Three lower bounds compared for a three-term power-law potential in three dimensions

(a) A particle in three dimensions has H = −∇² + V with V = r²/5 + r/2 − 10/r (ħ²/2m = 1). E₀ is its lowest energy with angular momentum ℓ = 1. Bound E₀ by a solvable potential, by a factorization and by Temple's inequality.
(b) As in (a), with ℓ = 2.

Bounds are rounded outwards (lower ones down, upper ones up), and energy variances are rounded up. Gaps, percentages and ratios of misses come from the rounded numbers as printed.

(a) Writing ψ = rYf(r), with Y a spherical harmonic, makes f a radial function in 5 dimensions, with ∇²f = f″ + 4f′/r and weight r⁴.

The Coulomb potential V₀ = −32/(3r) has levels eₙ = −256/(9(n + 2)²). Since
  r(V − V₀ − 4/3) = r³/5 + r²/2 − 4r/3 + 2/3 = (r − 1)²(r/5 + 11/30) + (8/15)(r − 3/4)² ≥ 0
min–max gives E₀ ≥ −64/9 + 4/3 = −52/9.

For real W(r), integrating ‖f′ + Wf‖² by parts gives H = A†A + U, with A = d/dr + W and U = V + div W − W², where div W = W′ + 4W/r (it is enough to treat f that vanish near r = 0). As A†A ≥ 0, E₀ ≥ inf U, and a number lies under U if the difference can be written with no negative term. With W = br + a, U = (1/5 − b²)r² + (1/2 − 2ab)r + 5b − a² + (4a − 10)/r, and inf U is largest near a = 2.50 and b = 0.165. For W = r/6 + 5/2,
  div W = 5/6 + 10/r and W² = r²/36 + 5r/6 + 25/4
  U = 31r²/180 − r/3 − 65/12
  U + 2075/372 = 31r²/180 − r/3 + 5/31 = (31/180)(r − 30/31)² ≥ 0
so E₀ ≥ −2075/372 > −5.5780.

Let E₁ be the next level in this sector. The Coulomb potential V₀ = −12/r has levels eₙ = −36/(n + 2)². Since
  r(V − V₀ − 12/5) = r³/5 + r²/2 − 12r/5 + 2 = (r − 4/3)²(r/5 + 31/30) + 22/135 ≥ 0
min–max gives E₁ ≥ −4 + 12/5 = −8/5. If E₁ ≥ ρ, then (H − E₀)(H − ρ) ≥ 0, so a state of mean energy η < ρ and variance σ² gives Temple's bounds η − σ²/(ρ − η) ≤ E₀ ≤ η.

For f = (1 + r/2)φ with φ = e^(−3r), (H + 6)f = (r³/10 + 9r²/20 − r + 1)φ. Averaging over the normalized φ², ⟨rⁿ⁺¹⟩/⟨rⁿ⟩ = (n + 5)/6, so ⟨r⟩ = 5/6, ⟨r²⟩ = 5/6, ⟨r³⟩ = 35/36, ⟨r⁴⟩ = 35/27, ⟨r⁵⟩ = 35/18 and ⟨r⁶⟩ = 175/54. Then
  ‖f‖² = ⟨r²/4 + r + 1⟩ = 5/24 + 5/6 + 1 = 49/24
  (f, (H + 6)f) = ⟨r⁴/20 + 13r³/40 − r²/20 − r/2 + 1⟩ = 7/108 + 91/288 − 1/24 − 5/12 + 1 = 797/864
  ‖(H + 6)f‖² = ⟨r⁶/100 + 9r⁵/100 + r⁴/400 − 7r³/10 + 19r²/10 − 2r + 1⟩ = 7/216 + 7/40 + 7/2160 − 49/72 + 19/12 − 5/3 + 1 = 193/432
so η = −6 + (797/864)/(49/24) = −9787/1764 and σ² = (193/432)/(49/24) − (797/1764)² < 0.0147. Thus E₀ ≥ −9787/1764 − 0.0147/(−8/5 + 9787/1764) > −5.5520.

So −5.5520 ≤ E₀ ≤ −5.5481, a gap of 0.055% of the kinetic energy (7.09). Numerically (uncertified) E₀ ≈ −5.55006. On the same scale the lower bounds −5.7778, −5.5780 and −5.5520 miss it by 3.2%, 0.39% and 0.027%, and the upper by 0.028%. Here Temple's inequality comes 0.02794/0.00194 ≈ 14 times closer than the factorization.

(b) Writing ψ = r²Yf(r), with Y a spherical harmonic, makes f a radial function in 7 dimensions, with ∇²f = f″ + 6f′/r and weight r⁶.

The Coulomb potential V₀ = −12/r has levels eₙ = −36/(n + 3)². Since
  r(V − V₀ − 63/25) = r³/5 + r²/2 − 63r/25 + 2 = (r − 7/5)²(r/5 + 2/25) + (49/50)(r − 48/35)² ≥ 0
min–max gives E₀ ≥ −4 + 63/25 = −37/25.

For real W(r), integrating ‖f′ + Wf‖² by parts gives H = A†A + U, with A = d/dr + W and U = V + div W − W², where div W = W′ + 6W/r (it is enough to treat f that vanish near r = 0). With W = br + a, U = (1/5 − b²)r² + (1/2 − 2ab)r + 7b − a² + (6a − 10)/r, and inf U is largest near a = 1.67 and b = 0.274. For W = 9r/32 + 5/3,
  div W = 63/32 + 10/r and W² = 81r²/1024 + 15r/16 + 25/9
  U = 619r²/5120 − 7r/16 − 233/288
  U + 697/576 = 619r²/5120 − 7r/16 + 77/192 = (21/176)(r − 11/6)² + 89r²/56320 ≥ 0
so E₀ ≥ −697/576 > −1.211.

The Coulomb potential V₀ = −18/r has levels eₙ = −81/(n + 3)². Since
  r(V − V₀ − 28/5) = r³/5 + r²/2 − 28r/5 + 8 = (r − 7/3)²(r/5 + 43/30) + 53/270 ≥ 0
min–max gives E₁ ≥ −81/16 + 28/5 = 43/80 > 1/2.

For f = φ = e^(−2r), (H + 4)f = (r²/5 + r/2 + 2/r)φ. Averaging over the normalized φ², ⟨rⁿ⁺¹⟩/⟨rⁿ⟩ = (n + 7)/4, so ⟨1/r²⟩ = 8/15, ⟨1/r⟩ = 2/3, ⟨r⟩ = 7/4, ⟨r²⟩ = 7/2, ⟨r³⟩ = 63/8 and ⟨r⁴⟩ = 315/16. Then
  (f, (H + 4)f) = ⟨r²/5 + r/2 + 2/r⟩ = 7/10 + 7/8 + 4/3 = 349/120
  ‖(H + 4)f‖² = ⟨r⁴/25 + r³/5 + r²/4 + 4r/5 + 2 + 4/r²⟩ = 63/80 + 63/40 + 7/8 + 7/5 + 2 + 32/15 = 421/48
so η = −4 + 349/120 = −131/120 and σ² = 421/48 − (349/120)² < 0.313. Thus E₀ ≥ −131/120 − 0.313/(1/2 + 131/120) > −1.289.

So −1.211 ≤ E₀ ≤ −1.091, a gap of 2.7% of the kinetic energy (4.51). Numerically (uncertified) E₀ ≈ −1.1639. On the same scale the lower bounds −1.480, −1.211 and −1.289 miss it by 7.0%, 1.0% and 2.8%, and the upper by 1.6%. Here the factorization comes 0.1251/0.0471 ≈ 2.7 times closer than Temple's inequality.